Ni¹³⁺ with a weaker or stronger exclusion principle

Ni¹³⁺ (phosphorus-like nickel) has 15 electrons and a fixed nucleus, with H = Σᵢ(−½∇ᵢ² − 28/rᵢ) + W (continuum, nonrelativistic, atomic units), where W sums 1/rᵢⱼ over 105 pairs. Suppose that the electrons were fermions with g spin states: g = 2 is the real case, and g = 15 has the same lowest energy as bosons. Bound the lowest energy E(g) for g = 1, 2, 4, 5, 12 and 15.

Bounds on energies and on their ratios are rounded outwards (lower ones down, upper ones up). Gaps and percentages come from the printed numbers.

Without W, shell n holds gn² particles at −392/n²:

g | shell populations | Σ 1/(2n²) | E(g) ≥
1 | 1, 4, 9, 1 | 49/32 | −1200.5
2 | 2, 8, 5 | 41/18 | −1785.8
4 | 4, 11 | 27/8 | −2646.0
5 | 5, 10 | 15/4 | −2940.0
12 | 12, 3 | 51/8 | −4998.0
15 | 15 | 15/2 | −5880.0

Smearing the 15 electrons to Gaussians of width s lowers their repulsion, and their difference from a screening charge (charges q shaped like exp(−r²/a²)) has a positive Coulomb energy. Dropping that square gives Onsager's inequality W ≥ Σᵢu(rᵢ) − D, with u(r) = maxₛ[Σq erf(r/√(a² + s²))/r − 1/(√(2π)s)] and D = ΣΣqq′/√(π(a² + a′²)). That leaves independent electrons, whose lowest levels we add up. This holds for every g, with g(2l + 1) places in each level of −½∇² − 28/r + u.

For g = 1, (q, a) = (1.8, 0.089), (4.9, 0.25), (8.1, 0.59) gives D ≤ 232.17 and, per electron, the lower bounds 1s −344.89, 2s −62.00, 2p³ −59.73, 3s −19.77, 3p³ −18.70, 3d⁵ −16.58, 4s −9.21, so E(1) ≥ −754.06 − 232.17 ≥ −986.3. Hartree–Fock for 1s 2s 2p³ 3s 3p³ 3d⁵ 4s gives E(1) ≤ −965.1.

For g = 2, (q, a) = (1.9, 0.057), (6.8, 0.18), (6.2, 0.54) gives D ≤ 341.42 (the unrounded sum of self-energies near 25.3, 102, 28.4 and cross terms near 77.2, 24.5, 83.6) and, per electron, the lower bounds 1s² −323.20, 2s² −53.41, 2p⁶ −49.44, 3s² −17.53, 3p³ −16.20, so E(2) ≥ −1133.52 − 341.42 ≥ −1475.0. Hartree–Fock for [Ne] 3s² 3p³ gives E(2) ≤ −1431.4.

For g = 4, (q, a) = (0.47, 0.027), (2.9, 0.052), (5.5, 0.16), (6.1, 0.29) gives D ≤ 538.76 and, per electron, the lower bounds 1s⁴ −293.33, 2s⁴ −43.72, 2p⁷ −38.26, so E(4) ≥ −1616.02 − 538.76 ≥ −2154.8. Hartree–Fock for 1s⁴ 2s⁴ 2p⁷ gives E(4) ≤ −2074.4.

For g = 5, (q, a) = (1.5, 0.032), (3, 0.06), (5, 0.17), (5.5, 0.3) gives D ≤ 585.97 and, per electron, the lower bounds 1s⁵ −285.13, 2s⁵ −42.84, 2p⁵ −37.22, so E(5) ≥ −1825.95 − 585.97 ≥ −2412.0. Hartree–Fock for 1s⁵ 2s⁵ 2p⁵ gives E(5) ≤ −2318.4.

For g = 12, (q, a) = (1.4, 0.023), (5.9, 0.045), (4.6, 0.087), (3, 0.29) gives D ≤ 1165.63 and, per electron, the lower bounds 1s¹² −222.87, 2s³ −35.55, so E(12) ≥ −2781.09 − 1165.63 ≥ −3946.8. Hartree–Fock for 1s¹² 2s³ gives E(12) ≤ −3738.2.

For g = 15, (q, a) = (2.3, 0.025), (7.9, 0.05), (4.8, 0.099) gives D ≤ 1549.78 (the unrounded sum of self-energies near 84.4, 498, 92.8 and cross terms near 367, 122, 386) and, per electron, the lower bounds 1s¹⁵ −194.84, so E(15) ≥ −2922.60 − 1549.78 ≥ −4472.4. Hartree–Fock for 1s¹⁵ gives E(15) ≤ −4206.6. By hand, 15 copies of exp(−ζr) with ζ = 28 − 5 × 14/16 = 23.625 give −15ζ²/2 ≤ −4186.0.

Each gap, split by evaluating the steps in the determinant, against its exchange and self-interaction energy X (uncertified):

g | gap | gap/upper bound's size | smearing loss | dropped square | the rest | X | gap/X
1 | 21.2 | 2.2% | 7.9 | 12.8 | 0.5 | 41.0 | 0.52
2 | 43.6 | 3.0% | 19.8 | 23.1 | 0.7 | 50.1 | 0.87
4 | 80.4 | 3.9% | 37.7 | 41.7 | 1.0 | 63.6 | 1.3
5 | 93.6 | 4.0% | 43.8 | 48.7 | 1.1 | 66.6 | 1.4
12 | 208.6 | 5.6% | 91.7 | 113.9 | 3.0 | 95.3 | 2.2
15 | 265.8 | 6.3% | 114.5 | 147.6 | 3.7 | 108 | 2.5

Thomas–Fermi theory would make E proportional to g^(2/3), which ratios of the bounds can test.

g | (g/2)^(2/3) | E(g)/E(2), certified | that scaling is
1 | 0.630 | 0.654 to 0.690 | too small
4 | 1.587 | 1.406 to 1.506 | too large
5 | 1.842 | 1.571 to 1.686 | too large
12 | 3.302 | 2.534 to 2.758 | too large
15 | 3.832 | 2.851 to 3.125 | too large

So the exclusion principle costs Ni¹³⁺ between 2731.6 and 3041.0 hartree.